Testing a 2-RDM bound against second-order perturbation theory: one S–H σ bond and two lone pairs of the molecule C=C(C)OS with its C2–O–S–H11 dihedral at 150°

The molecule C₃H₆OS (SMILES C=C(C)OS, with its heavy atoms numbered from the left), turned about its O–S bond so that the dihedral C2–O–S–H11 is 150° (from 88°). Bond lengths in Å: S–H11 1.35. We keep 6 electrons in 6 localized RHF/6-31G orbitals, and freeze the other 42. Filled in the mean field: 1 = σ(S–H11), 2 = sp(S), 3 = p(S). Empty: 4 = σ*(S–H11), 5 = outer p(S), 6 = outer sp(S). Outer orbitals lie beyond the valence shells.

H = Σ h_pq E_pq + ½ Σ (pq|rs)(E_pq E_rs − δ_qr E_ps), where E_pq = a_p†a_q + b_p†b_q, and a and b annihilate up and down electrons. Our bounds are for this finite model, defined by these rounded integrals, with h_pq = h_qp, (pq|rs) = (qp|rs) = (rs|pq) and all others zero. Repulsion integrals under 10 were replaced by their mean field. All energies are in millihartree.
h11 = −2834, h22 = −2861, h33 = −2497, h44 = −2070, h55 = −1496, h66 = −1525, h12 = −246, h13 = −3, h14 = −251, h16 = −19, h24 = −83, h26 = 362, h35 = 423, h45 = 6, h46 = −23, h56 = −19
(11|11) = 608, (11|22) = 371, (11|33) = 398, (11|44) = 546, (11|55) = 323, (11|66) = 299, (22|22) = 582, (22|33) = 467, (22|44) = 381, (22|55) = 364, (22|66) = 420, (33|33) = 479, (33|44) = 382, (33|55) = 373, (33|66) = 358, (44|44) = 536, (44|55) = 313, (44|66) = 304, (55|55) = 324, (55|66) = 306, (66|66) = 350
(12|12) = 23, (13|13) = 29, (14|14) = 141, (23|23) = 88, (24|24) = 45, (25|25) = 24, (26|26) = 66, (34|34) = 20, (35|35) = 65, (36|36) = 23, (45|45) = 11, (46|46) = 13, (56|56) = 49
(11|12) = 36, (11|14) = −41, (11|24) = 63, (11|26) = −51, (11|35) = −72, (11|46) = 28, (22|14) = 93, (22|24) = −32, (22|26) = −117, (22|35) = −107, (33|12) = 23, (33|14) = 77, (33|16) = 10, (33|24) = 11, (33|26) = −72, (33|35) = −99, (44|12) = 17, (44|14) = −60, (44|24) = 44, (44|26) = −53, (44|35) = −70, (44|46) = 29, (55|12) = 15, (55|14) = 48, (55|26) = −44, (55|35) = −54, (66|14) = 54, (66|24) = −18, (66|26) = −55, (66|35) = −50
(12|14) = 16, (12|24) = 27, (12|35) = −10, (13|23) = 27, (13|25) = −11, (13|34) = 21, (13|45) = −15, (13|56) = 16, (14|16) = 10, (14|24) = −16, (14|26) = −30, (14|35) = −39, (14|46) = −18, (15|23) = −10, (23|25) = −33, (23|34) = 18, (23|45) = −17, (23|56) = 51, (25|34) = −10, (25|36) = 12, (25|56) = −10, (26|35) = 47, (34|45) = −12, (36|56) = 16, (45|56) = −10

To see why a bound on the energy E of the lowest singlet is loose, we weaken the correlation. Let F = Σ ε_p n_p, where ε is the diagonal of the Fock matrix, and replace H by F + λ(H − F). Does the bound get the energy right to second order in λ, and which conditions make it do so? The variational 2-RDM (two-electron reduced density matrix) lower bound, or bootstrap, is a semidefinite program. Its unknowns are the one- and two-body moments (expectation values), and it minimizes ⟨H⟩ under conditions that the true state meets. The moments that it finds, the minimizer, need not be those of any state. They can be taken real, and averaged over spin rotations. We start with the sum rules ⟨N⟩ = 6, ⟨E_pq N⟩ = 6⟨E_pq⟩ and ⟨S²⟩ = 0, and with ⟨O†O⟩ ≥ 0 for every O that removes two electrons (the P condition), adds two (Q) or moves one (G). At each step we try further conditions, shortlist them by their results, and from that list keep the cheapest that gains at least nine tenths as much as the best, as λ → 0 when we aim at weak coupling and otherwise at λ = 1.

For orbital 1, say, α1 = a1†a1, β1 = b1†b1, α1′ = 1 − α1, n1 = E11, m1 = 2 − n1, S1 is its spin, and z1, s1 and d1 project on zero, single and double occupation. A configuration lists the number of electrons in each orbital. The upper bound comes from a trial state, here the lowest singlet eigenvector, at −10083.274. Its main configurations, with their weights rounded down, are 222000 97.8%, 022200 1.0%, 211011 0.23%, 220020 0.20%, 121110 0.18%, 112200 0.14%. Numbers are computed in floating point unless they are called proved. Proved bounds are rounded outwards. Unproved energies and gains can be off by 1 in their last digit, as we round them so that they add up. Working uses the printed numbers, an expectation value given without working uses the unrounded moments, and a 0 may be a small number rounded.

The ε_p = h_pp + Σ_i [2(pp|ii) − (pi|pi)], summed over filled i, are −740, −714, −405, 342, 535 and 540. The mean-field determinant has ⟨H⟩ = −10051.
Second-order perturbation theory lowers the energy by λ² times the sum over excitations of a squared matrix element divided by the rise in F. That is 141²/2164 ≈ 9.19 for 11→44, 4(12² − 12·47 + 47²)/2194 ≈ 3.26 for 23→56, 4·39²/2022 ≈ 3.01 for 13→45, 65²/1880 ≈ 2.25 for 33→55, 66²/2508 ≈ 1.74 for 22→66, 4·30²/2336 ≈ 1.54 for 12→46, 45²/2112 ≈ 0.96 for 22→44, 23²/1890 ≈ 0.28 for 33→66 and 1.03 for the rest, which add up to 23.26.

At λ = 1, ½ and ¼, the lowest singlet's energy less the determinant's, divided by λ², is −32.274, −26.749 and −24.831. The gaps that P, Q and G leave, divided by λ², are 1.712, 1.218 and 1.074. Their limit as λ → 0 comes from another semidefinite program, for the first- and second-order changes in the moments, and is 0.967. It isn't zero, so P, Q and G get even the second-order energy wrong.

Step 1. We aim at weak coupling, and look at λ = ¼, with the lowest eigenvector there as the trial state. We show a few of the moments, rounded, in units of 10⁻⁶. We mostly pick ones that differ a lot from the trial state's, or that a test below depends on.
moment | meaning | trial state | minimizer
d4 | σ*(S–H11) doubly occupied | 372 | 393
n4 | electrons in σ*(S–H11) | 898 | 878
m1m2 | holes in σ(S–H11) times holes in sp(S) | 56 | 277
n4n6 | electrons in σ*(S–H11) times electrons in outer sp(S) | 46 | 245
S1·S6 | spin correlation of σ(S–H11) and outer sp(S) | 0 | −65
E42² | a pair from sp(S) to σ*(S–H11) | −11054 | −14406
E52E43 | electrons from sp(S) to outer p(S) and from p(S) to σ*(S–H11) | 5579 | 11436
Against the trial state, the minimizer changes the terms of H that move no electrons by +0.066. Among the others, it saves most on moving a pair from sp(S) to σ*(S–H11) (−0.038), then two electrons from sp(S) and p(S) to σ*(S–H11) and outer p(S) (−0.029), then two electrons from sp(S) and p(S) to outer p(S) and outer sp(S) (−0.027).
With K = n4 + n5 + n6 electrons excited, ⟨K(K − 1)⟩/⟨K⟩ would be 1 for double excitations alone. It is 1.00 in the trial state and 1.56 in the minimizer, whose excitations come in larger bunches.

To leading order, a double excitation's probability is the square of its amplitude, the moment that moves two electrons from given filled to given empty spin orbitals. So the sum of those squares, divided by half the number of excited electrons, should be at most 1 to that order. It is 0.999 in the trial state and 1.098 in the minimizer, which gets more amplitude than it pays for in excited electrons.

To find the numbered tests, we scan thousands of simple inequalities at the minimizer, and pick a few that it breaks, favouring short ones with a large estimated gain.

(1) W = 3 S1·S4 − S4·S6 vanishes unless σ*(S–H11) has an unpaired electron. If only orbital 1 has one too, W ≥ −9/4, and if only 6 has, W ≥ −¼. If both have, W is ½ in the quartet and −½ ± ½√13 in the doublets. So, rounding down, W ≥ −(19/8) s4.
⟨(19/8) s4 + 3 S1·S4 − S4·S6⟩ = (19/8)(93) + 3(−90) − 34 ≈ −83, which is impossible. The trial state gives 46.

(2) An odd number of electrons in σ(S–H11) leaves a net spin. With Y = m1 − 1 and T = S1 + 2 S4, Y + 2Tz is odd, so its square is at least 1, and averaging over rotations gives 3Y² + 4T² ≥ 3.
⟨Y²⟩ = ⟨1 − m1 + 2 z1⟩ = 1000000 − 838 + 2(332) = 999826
⟨T²⟩ = ⟨¾ s1 + 3 s4 + 4 S1·S4⟩ = ¾(175) + 3(93) + 4(−90) ≈ 50
⟨3Y² + 4T² − 3⟩ = 3(999826) + 4(50) − 3000000 = −322, which is impossible. The trial state gives 132.

Erdahl's T1 condition is ⟨O†O + OO†⟩ ≥ 0 for any sum O of products of three annihilators. The three-body terms cancel. T2 is like T1, but for products of a creator followed by two annihilators. T2′ extends T2 by letting each of its two squares add its own single annihilators, on any of the same orbitals, to O. Braces limit O to some orbitals. Three sets in braces give the orbitals for each of O's three factors. Doublet or quartet limits O to that spin. We can ask that a few orbitals have a positive reduced density matrix, with only the electron numbers and spins that the other orbitals can complete. Its higher moments are new unknowns, shared with any other condition on those orbitals.
A condition's cost is its number of Lagrange multipliers: one for an equation or inequality, and r(r + 1)/2 for each spin block with r rows, which makes 2034 for P, Q and G.
Several candidates are chosen in advance, with each factor on all the filled or all the empty orbitals. They include two blocks of T2′ that we already expect, together, to get the second order right. To search for good orbitals for another condition, we estimate the gains of many choices at the λ that we look at, solve with up to three of the most promising, and list the best at that λ. Other candidates may just take the orbitals of a numbered test. In all we solve with 19 conditions, and list 13.
condition | cost | gap/λ² at 1 | at ½ | at ¼ | as λ → 0
(2) for every choice of orbitals | 30 | 1.710 | 1.141 | 0.964 | 0.839
density matrix of {1,2,4} | 105 | 1.371 | 0.875 | 0.756 | 0.689
(1) for every choice of orbitals | 120 | 1.710 | 1.151 | 0.975 | 0.853
doublet T2 on {2,4,6}†{1,4}{1,2,4} | 300 | 1.502 | 0.977 | 0.852 | 0.777
T1 on {1,2,3}{4,5,6}{4,5,6} | 423 | 1.307 | 0.672 | 0.517 | 0.435
T2 on {1,2,3}†{4,5,6}{4,5,6} | 423 | 1.712 | 1.218 | 1.074 | 0.967
T2′ on {1,2,4} | 606 | 1.434 | 0.911 | 0.780 | 0.704
T2′ on {1,2,4}†{1,2}{4,6} | 606 | 1.479 | 0.904 | 0.761 | 0.678
T2′ on {1,2,3}†{4,5,6}{4,5,6} | 825 | 1.088 | 0.330 | 0.148 | 0.052
T2′ on {4,5,6}†{1,2,3}{1,2,3} | 825 | 1.305 | 0.532 | 0.345 | 0.265
T2′ on {1,2,3}†{4,5,6}{4,5,6} plus T2′ on {4,5,6}†{1,2,3}{1,2,3} | 1650 | 1.079 | 0.321 | 0.134 | 0.000
T2 on {4,5,6}†{1,2,3}{4,5,6} | 1863 | 1.154 | 0.537 | 0.429 | 0.382
doublet T1 | 2485 | 0.317 | 0.158 | 0.135 | 0.131
The cheapest that gets the second order right, to these digits, is T2′ on {1,2,3}†{4,5,6}{4,5,6} plus T2′ on {4,5,6}†{1,2,3}{1,2,3}. We keep T2′ on {1,2,3}†{4,5,6}{4,5,6}.

Step 2. We aim at weak coupling, and look at λ = ¼, with the lowest eigenvector there as the trial state.
moment | meaning | trial state | minimizer
m1n5 | holes in σ(S–H11) times electrons in outer p(S) | 100 | 302
m3n5 | holes in p(S) times electrons in outer p(S) | 547 | 592
n4n5 | electrons in σ*(S–H11) times electrons in outer p(S) | 108 | 324
E62² | a pair from sp(S) to outer sp(S) | −13818 | −14025
E63² | a pair from p(S) to outer sp(S) | −6483 | −7317
⟨K(K − 1)⟩/⟨K⟩ is 1.46, against 1.00 in the trial state.

The ratio of squared amplitudes to excited pairs is now 0.999.

(3) This tests the spins and occupations of sp(S), p(S) and outer p(S) with the T1 operators u = b1a3a5, v = b2a3a5 and w = a2a3b5, writing (u,v) for ⟨u†v + vu†⟩.
(u,u) = ⟨β1α3α5 + β1′α3′α5′⟩ = ⟨½ n5 + ¼ m1m3 − ¼ m1n5 − ¼ m3n5 − ⅓ S1·S3 − ⅓ S1·S5 + ⅓ S3·S5⟩ = ½(390) + ¼(189) − ¼(302) − ¼(592) − ⅓(16) − ⅓(−1) + ⅓(−138) ≈ −32, which is already impossible
(v,v) = ⟨β2α3α5 + β2′α3′α5′⟩ = ⟨½ n5 + ¼ m2m3 − ¼ m2n5 − ¼ m3n5 − ⅓ S2·S3 − ⅓ S2·S5 + ⅓ S3·S5⟩ = ½(390) + ¼(201) − ¼(192) − ¼(592) − ⅓(−7) − ⅓(2) + ⅓(−138) ≈ 4.9
(w,w) = ⟨α2α3β5 + α2′α3′β5′⟩ = ⟨½ n5 + ¼ m2m3 − ¼ m2n5 − ¼ m3n5 + ⅓ S2·S3 − ⅓ S2·S5 − ⅓ S3·S5⟩ = ½(390) + ¼(201) − ¼(192) − ¼(592) + ⅓(−7) − ⅓(2) − ⅓(−138) ≈ 92
(u,v) = ⟨−b2†b1α3′ + b2†b1α5⟩ = ⟨−⅓ E21m3 + ⅓ E21n5 + ⅙ E23E31 + ⅙ E51E25⟩ = −⅓(17) + ⅓(−21) + ⅙(32) + ⅙(−43) = −14.5
(u,w) = ⟨−a2†b5†b1a5⟩ = ⟨−⅙ E21n5 − ⅓ E51E25⟩ = −⅙(−21) − ⅓(−43) ≈ 17.8
(v,w) = ⟨−a2†b5†b2a5⟩ = ⟨⅔ S2·S5⟩ = ⅔(2) ≈ 1.3
For O = 5u + 2v − w, (O,O) = 25(−32) + 4(4.9) + 92 + 20(−14.5) − 10(17.8) − 4(1.3) ≈ −1162, which is impossible. The trial state gives 284.

(4) An odd number of electrons in σ(S–H11), p(S) and outer p(S) leaves a net spin. With Y = m1 + m3 − n5 − 1 and T = S1 − S3 − S5, Y + 2Tz is odd, so 3Y² + 4T² ≥ 3.
⟨Y²⟩ = ⟨1 − m1 − m3 + 3 n5 + 2 z1 + 2 z3 + 2 d5 + 2 m1m3 − 2 m1n5 − 2 m3n5⟩ = 1000000 − 799 − 433 + 3(390) + 2(322) + 2(124) + 2(99) + 2(189) − 2(302) − 2(592) = 999618
⟨T²⟩ = ⟨¾ s1 + ¾ s3 + ¾ s5 − 2 S1·S3 − 2 S1·S5 + 2 S3·S5⟩ = ¾(156) + ¾(185) + ¾(192) − 2(16) − 2(−1) + 2(−138) ≈ 94
⟨3Y² + 4T² − 3⟩ = 3(999618) + 4(94) − 3000000 = −770, which is impossible. The trial state gives 252.

We solve with 12 conditions, and list 8.
condition | cost | gap/λ² at 1 | at ½ | at ¼ | as λ → 0
(4) for every choice of orbitals | 60 | 1.070 | 0.320 | 0.144 | 0.052
quartet T1 | 210 | 0.996 | 0.302 | 0.133 | 0.049
T2′ on {4,5,6}†{1,2,3}{1,2,3} | 825 | 1.079 | 0.321 | 0.134 | 0.000
density matrix of {1,2,3,5} | 860 | 1.004 | 0.288 | 0.129 | 0.050
density matrix of {2,3,5,6} | 860 | 0.931 | 0.237 | 0.085 | 0.010
T1 on {3,5}{2,3,4}{1,2,4,5,6} | 925 | 0.701 | 0.195 | 0.087 | 0.045
T2′ on {2,4,5,6}†{2,3}{5,6} | 1039 | 1.020 | 0.288 | 0.123 | 0.039
T2 on {4,5,6}†{1,2,3}{4,5,6} | 1863 | 0.864 | 0.243 | 0.108 | 0.032
The cheapest that gets the second order right, to these digits, is T2′ on {4,5,6}†{1,2,3}{1,2,3}. We keep T2′ on {4,5,6}†{1,2,3}{1,2,3}.

Step 3. We aim at full strength, and look at λ = 1. The unit is now 10⁻⁴.
moment | meaning | trial state | minimizer
m1n5 | holes in σ(S–H11) times electrons in outer p(S) | 21 | 84
m3n5 | holes in p(S) times electrons in outer p(S) | 132 | 152
m3n6 | holes in p(S) times electrons in outer sp(S) | 36 | 58
n4n5 | electrons in σ*(S–H11) times electrons in outer p(S) | 24 | 90
E41² | a pair from σ(S–H11) to σ*(S–H11) | −2005 | −2032
Against the trial state, the minimizer changes the terms of H that move no electrons by +2.14. Among the others, it saves most on moving a pair from σ(S–H11) to σ*(S–H11) (−0.38), then two electrons from σ(S–H11) and p(S) to σ*(S–H11) and outer p(S) (−0.37), then a pair from sp(S) to σ*(S–H11) (−0.36).
⟨K(K − 1)⟩/⟨K⟩ is 1.53, against 1.02 in the trial state.

(5) An odd number of electrons in σ(S–H11), p(S) and outer p(S) leaves a net spin. With Y = m1 + m3 − n5 − 1 and T = S1 + S3 + S5, Y + 2Tz is odd, so 3Y² + 4T² ≥ 3.
⟨Y²⟩ = ⟨1 − m1 − m3 + 3 n5 + 2 z1 + 2 z3 + 2 d5 + 2 m1m3 − 2 m1n5 − 2 m3n5⟩ = 10000 − 257 − 110 + 3(100) + 2(107) + 2(33) + 2(28) + 2(57) − 2(84) − 2(152) = 9911
⟨T²⟩ = ⟨¾ s1 + ¾ s3 + ¾ s5 + 2 S1·S3 + 2 S1·S5 + 2 S3·S5⟩ = ¾(42) + ¾(44) + ¾(45) + 2(−2) + 2(3) + 2(−30) ≈ 40
⟨3Y² + 4T² − 3⟩ = 3(9911) + 4(40) − 30000 = −107, which is impossible. The trial state gives 68.

(6) This tests the amplitude for moving two electrons from sp(S) and outer p(S) to p(S) and outer sp(S) with the T2′ operators u = E62a6, v = E53a6 and w = m3a2.
(u,u) = ⟨n6 − d6 − 2 S2·S6⟩ = 73 − 20 − 2(−18) = 89
(v,v) = ⟨n6 + ½ m3n5 − ½ m3n6 − ½ n5n6 − 2 S3·S5⟩ = 73 + ½(152) − ½(58) − ½(49) − 2(−30) = 155.5
(w,w) = ⟨m3 + 2 z3⟩ = 110 + 2(33) = 176
(u,v) = ⟨E62E35⟩ = 106
(u,w) = ⟨−½ m3n6⟩ = −½(58) = −29
(v,w) = ⟨½ E62E35⟩ = ½(106) = 53
For O = 5u − 4v + 2w, (O,O) = 25(89) + 16(155.5) + 4(176) − 40(106) + 20(−29) − 16(53) = −251, which is impossible. The trial state gives 308.

We solve with 11 conditions, and list 7.
condition | cost | gap/λ² at 1 | at ½ | at ¼ | as λ → 0
density matrix of {1,3,5} | 105 | 1.058 | 0.310 | 0.128 | 0.000
density matrices of {1,2,4}, {1,2,6}, {2,4,6} and {3,5,6} | 420 | 0.859 | 0.260 | 0.109 | 0.000
T1 on {1,2,3}{1,2,3}{4,5,6} | 423 | 0.875 | 0.241 | 0.098 | 0.000
density matrix of {2,3,5,6} | 860 | 0.889 | 0.219 | 0.083 | 0.000
T1 on {1,2,3,4,6} | 875 | 0.725 | 0.241 | 0.104 | 0.000
T2 on {1,2,4,6}†{2,4}{1,2,4,6} | 1386 | 0.830 | 0.253 | 0.107 | 0.000
T2 on {1,2,3}†{1,2,3}{4,5,6} | 1863 | 0.866 | 0.255 | 0.105 | 0.000
We keep T1 on {1,2,3,4,6}.

Step 4. We aim at full strength, and look at λ = 1.
moment | meaning | trial state | minimizer
m1n5 | holes in σ(S–H11) times electrons in outer p(S) | 21 | 52
m3n4 | holes in p(S) times electrons in σ*(S–H11) | 33 | 70
m3n5 | holes in p(S) times electrons in outer p(S) | 132 | 144
n4n5 | electrons in σ*(S–H11) times electrons in outer p(S) | 24 | 59
E51E43 | electrons from σ(S–H11) to outer p(S) and from p(S) to σ*(S–H11) | −429 | −482
Against the trial state, the minimizer changes the terms of H that move no electrons by +1.46. Among the others, it saves most on moving two electrons from σ(S–H11) and p(S) to σ*(S–H11) and outer p(S) (−0.35), then a pair from sp(S) to outer sp(S) (−0.26), then a pair from σ(S–H11) to σ*(S–H11) (−0.25).
⟨K(K − 1)⟩/⟨K⟩ is 1.27, against 1.02 in the trial state.

(7) This tests the amplitude for moving two electrons from sp(S) and σ*(S–H11) to p(S) and outer p(S) with the T1 operators u = a1a2a4, v = a1a3a5 and w = a3a4a5.
(u,u) = ⟨α1α2α4 + α1′α2′α4′⟩ = ⟨½ n4 + ¼ m1m2 − ¼ m1n4 − ¼ m2n4 + ⅓ S1·S2 + ⅓ S1·S4 + ⅓ S2·S4⟩ = 4
(v,v) = ⟨α1α3α5 + α1′α3′α5′⟩ = ⟨½ n5 + ¼ m1m3 − ¼ m1n5 − ¼ m3n5 + ⅓ S1·S3 + ⅓ S1·S5 + ⅓ S3·S5⟩ = 1
(w,w) = ⟨α3α4α5 + α3′α4′α5′⟩ = ⟨½ m3 − ¼ m3n4 − ¼ m3n5 + ¼ n4n5 + ⅓ S3·S4 + ⅓ S3·S5 + ⅓ S4·S5⟩ = 4
(u,v) = ⟨a3†a5†a4a2⟩ = ⟨⅙ E32E54 − ⅙ E52E34⟩ = 4
(u,w) = ⟨−a3†a5†a2a1⟩ = ⟨−⅙ E31E52 + ⅙ E51E32⟩ = 2
(v,w) = ⟨a4†a1α3′ − a4†a1α5⟩ = ⟨⅙ E41m3 − ⅙ E41n5 + ⅙ E43E31 + ⅙ E51E45⟩ = 0
For O = 2u − 2v − w, (O,O) = 4(4) + 4(1) + 4 − 8(4) − 4(2) + 4(0) = −16, which is impossible. The trial state gives 9.3.

We solve with 9 conditions, and list 6.
condition | cost | gap/λ² at 1 | at ½ | at ¼ | as λ → 0
(7) with any coefficients | 6 | 0.715 | 0.238 | 0.103 | 0.000
T1 on {1,2,3}{1,2,3}{4,5,6} | 423 | 0.616 | 0.196 | 0.083 | 0.000
density matrix of {1,2,4,6} | 860 | 0.573 | 0.192 | 0.083 | 0.000
quartet T2 on {1,2,3,4,5} | 1275 | 0.557 | 0.181 | 0.077 | 0.000
density matrices of {1,2,4,6} and {1,3,4,5} | 1720 | 0.487 | 0.157 | 0.064 | 0.000
T2 on {4,5,6}†{1,2,3}{4,5,6} | 1863 | 0.602 | 0.199 | 0.088 | 0.000
We keep the density matrices of {1,2,4,6} and {1,3,4,5}.

At λ = 1 the gap is now 0.487, and the error in the second-order energy has gone from 0.967 to 0.000. Leaving out each addition in turn would lose 0.029, 0.008, 0.028 and 0.238 at λ = 1. For comparison, P, Q and G would leave 0.317 with all of T1 at a cost of 2695, or 0.027 with all of T2′ at a cost of 30201.

For the conditions that we kept, the Lagrange multipliers write H as a constant plus terms with nonnegative expectation values (a sum-of-squares certificate, too long to print). Rounding them and the trial state, checking in exact arithmetic and rounding the result outwards proves −10083.762 ≤ E ≤ −10083.274.
Evaluating the certificate in the trial state shows where the remaining gap is, rounded so as to add up: 0.070 in P, 0.050 in Q, 0.227 in G, 0.021 in T2′ on {1,2,3}†{4,5,6}{4,5,6}, 0.031 in T2′ on {4,5,6}†{1,2,3}{1,2,3}, 0.020 in T1 on {1,2,3,4,6} and 0.068 in the density matrices of {1,2,4,6} and {1,3,4,5}.